Order of two Bloch levels at Γ in a monoclinic lattice with space group P2₁/m

A particle in the infinite continuum has H = −∇² + V, with

V = 0.5 C₁ − 0.6 C₂ + 0.4 C₃
C₁ = cos x
C₂ = sin x sin y
C₃ = cos z

The coordinates are the phases bᵢ·r of the cell's reciprocal basis, so ∇² = ∂x² + 0.5∂x∂z + 0.75∂y² + 2∂z², with energies in units of ħ²b₁²/2m. Reciprocal vectors G = (h, j, l) have integer entries, and |G|² = h² + 0.5hl + 0.75j² + 2l².

At Bloch vector k = (0, 0, 0), sector A is even under (x, y, z) → (x, −y + π, z), and odd under (−x, −y, −z). Sector B is even under (−x, −y, −z), and odd under (x, −y + π, z). Bound their lowest levels, E_A and E_B, and Δ = E_B − E_A.

Bounds are rounded outwards (lower ones down, upper ones up). Percentages, and bounds on Δ for this V, come from the printed numbers.

Term by term V ≥ −(0.5×1 + 0.6×1 + 0.4×1) = −1.5, and subdividing the cell proves V ≥ v = −1.19.

Sector A has symmetrized waves of kinetic energy 0.75, 1, 1.75, …, of which nine are needed.

function | kinetic energy t | mean square
f₁ = sin y | 0.75 | 1/2
f₂ = sin x | 1 | 1/2
f₃ = cos x sin y | 1.75 | 1/4
f₄ = sin(x − z) | 2.5 | 1/2
f₅ = sin y cos z | 2.75 | 1/4
f₆ = sin(x + z) | 3.5 | 1/2
f₇ = sin 2x | 4 | 1/2
f₈ = sin x cos 2y | 4 | 1/4
f₉ = cos 2x sin y | 4.75 | 1/4

C₁f₁ = f₃
C₂f₁ = (1/2) f₂ − (1/2) f₈
C₃f₁ = f₅
Vf₁ = −0.3 f₂ + 0.5 f₃ + 0.4 f₅ + 0.3 f₈
C₁f₂ = (1/2) f₇
C₂f₂ = (1/2) f₁ − (1/2) f₉
C₃f₂ = (1/2) f₄ + (1/2) f₆
Vf₂ = −0.3 f₁ + 0.2 f₄ + 0.2 f₆ + 0.25 f₇ + 0.3 f₉

So f₁ has energy θ = 0.75, and squared couplings (after normalization) w₂ = 0.3² = 0.09, w₃ = 0.5²/2 = 0.125, w₅ = 0.4²/2 = 0.08 and w₈ = 0.3²/2 = 0.045. Orthogonal to f₁ and f₂, H ≥ t + v ≥ 1.75 − 1.19 = 0.56. So E = 0.19 is a lower bound if the Schur complement of H − E on f₁ and f₂ is nonnegative. Each other function lowers that by at most the product of its couplings over t + v − E, which leaves 1/2 × [[a, b], [b, c]], with
a = 0.56 − 0.125/0.37 − 0.08/1.37 − 0.045/2.62 ≥ 0.146
c = 0.81 − 0.04/1.12 − 0.04/2.12 − 0.0625/2.62 − 0.045/3.37 ≥ 0.718
b = −0.3
As a > 0 and ac ≥ b², E_A ≥ 0.19. From above, f₁ + u f₂ has energy (0.75 − 0.6 u + u²)/(1 + u²), and u = 0.67 gives E_A ≤ 0.56.

Sector B starts at t = 0.75, 1.75, 2.75, …, of which eight are needed.

function | t | mean square
g₁ = cos y | 0.75 | 1/2
g₂ = cos x cos y | 1.75 | 1/4
g₃ = cos y cos z | 2.75 | 1/4
g₄ = cos(x − z) cos y | 3.25 | 1/4
g₅ = sin x sin 2y | 4 | 1/4
g₆ = cos(x + z) cos y | 4.25 | 1/4
g₇ = cos 2x cos y | 4.75 | 1/4
g₈ = sin 2x sin 2y | 7 | 1/4

C₁g₁ = g₂
C₂g₁ = (1/2) g₅
C₃g₁ = g₃
Vg₁ = 0.5 g₂ + 0.4 g₃ − 0.3 g₅
C₁g₂ = (1/2) g₁ + (1/2) g₇
C₂g₂ = (1/4) g₈
C₃g₂ = (1/2) g₄ + (1/2) g₆
Vg₂ = 0.25 g₁ + 0.2 g₄ + 0.2 g₆ + 0.25 g₇ − 0.15 g₈

Here θ = 0.75, and w₂ = 0.5²/2 = 0.125, w₃ = 0.4²/2 = 0.08 and w₅ = 0.3²/2 = 0.045. Keeping g₁ and g₂, with E = 0.541 below 2.75 − 1.19:
a = 0.209 − 0.08/1.019 − 0.045/2.269 ≥ 0.1106
c = 0.6045 − 0.02/1.519 − 0.02/2.519 − 0.03125/3.019 − 0.01125/5.269 ≥ 0.5709
b = 0.25
As a > 0 and ac ≥ b², E_B ≥ 0.541. From above, g₁ + u g₂ has energy (0.75 + 0.5 u + 0.875 u²)/(1 + 0.5 u²), and u = −0.45 gives E_B ≤ 0.638.

So far −0.019 ≤ Δ ≤ 0.448, which leaves the order open. Now let P project on a sector's n functions of least kinetic energy, listed above or not. Ritz's upper bound ignores the rest. Schur's lower bound keeps the couplings to them, but lowers V to −1.19 among them. Aronszajn's lowers W = V + 1.19 ≥ 0 to WP(PWP)⁻¹PW, and also bounds the second level, which Temple's inequality needs.

sector | n | Ritz (upper) | Schur | Aronszajn | Temple | (upper − best lower)/splitting | time
A | 1 | 0.75 | −0.30 | −0.21 | no bound | 586% | 5 ms
A | 3 | 0.479 | 0.387 | 0.396 | 0.042 | 51% | 4 ms
A | 7 | 0.446 | 0.409 | 0.412 | 0.308 | 21% | 5 ms
A | 16 | 0.42136 | 0.42048 | 0.42052 | 0.41398 | 0.51% | 5 ms
A | 37 | 0.4206341 | 0.4206242 | 0.4206244 | 0.4204954 | 0.0059% | 7 ms
A | 82 | 0.42062531 | 0.42062530 | 0.42062530 | 0.42062518 | 6.1×10⁻⁶% | 15 ms
B | 1 | 0.75 | 0.25 | 0.33 | −0.53 | 257% | 5 ms
B | 3 | 0.604 | 0.573 | 0.576 | 0.545 | 17% | 5 ms
B | 7 | 0.5855 | 0.5840 | 0.5841 | 0.5798 | 0.86% | 5 ms
B | 16 | 0.58447 | 0.58434 | 0.58434 | 0.58370 | 0.079% | 5 ms
B | 36 | 0.58435729 | 0.58435694 | 0.58435695 | 0.58435347 | 0.00021% | 7 ms

Hence 0.16373164 ≤ Δ ≤ 0.16373199, and A is lower. Among all the levels at this k (uncertified), E_A is band 2 and E_B is band 3.

First-order perturbation theory gives Δ = 0, missing the splitting. Second order gives 0.75 − 0.09/0.25 − 0.125/1 − 0.08/2 − 0.045/3.25 ≈ 0.21115 for A, which is provably too low, by about 128% of |Δ|. For B it gives 0.75 − 0.125/1 − 0.08/2 − 0.045/3.25 ≈ 0.57115, which is provably too low, by about 8.1% of |Δ|.

By Hellmann–Feynman, ⟨C⟩ is a level's slope in that term's amplitude. Every term has mean 0 in f₁ and g₁. The means in the converged states are uncertified, and the last column is proved.

term | mean in state A | in state B | Δ without the term
C₁ | −0.30 | −0.41 | [0.199, 0.200]
C₂ | 0.46 | 0.04 | [−0.000001, 0.000001]
C₃ | −0.20 | −0.19 | [0.163, 0.164]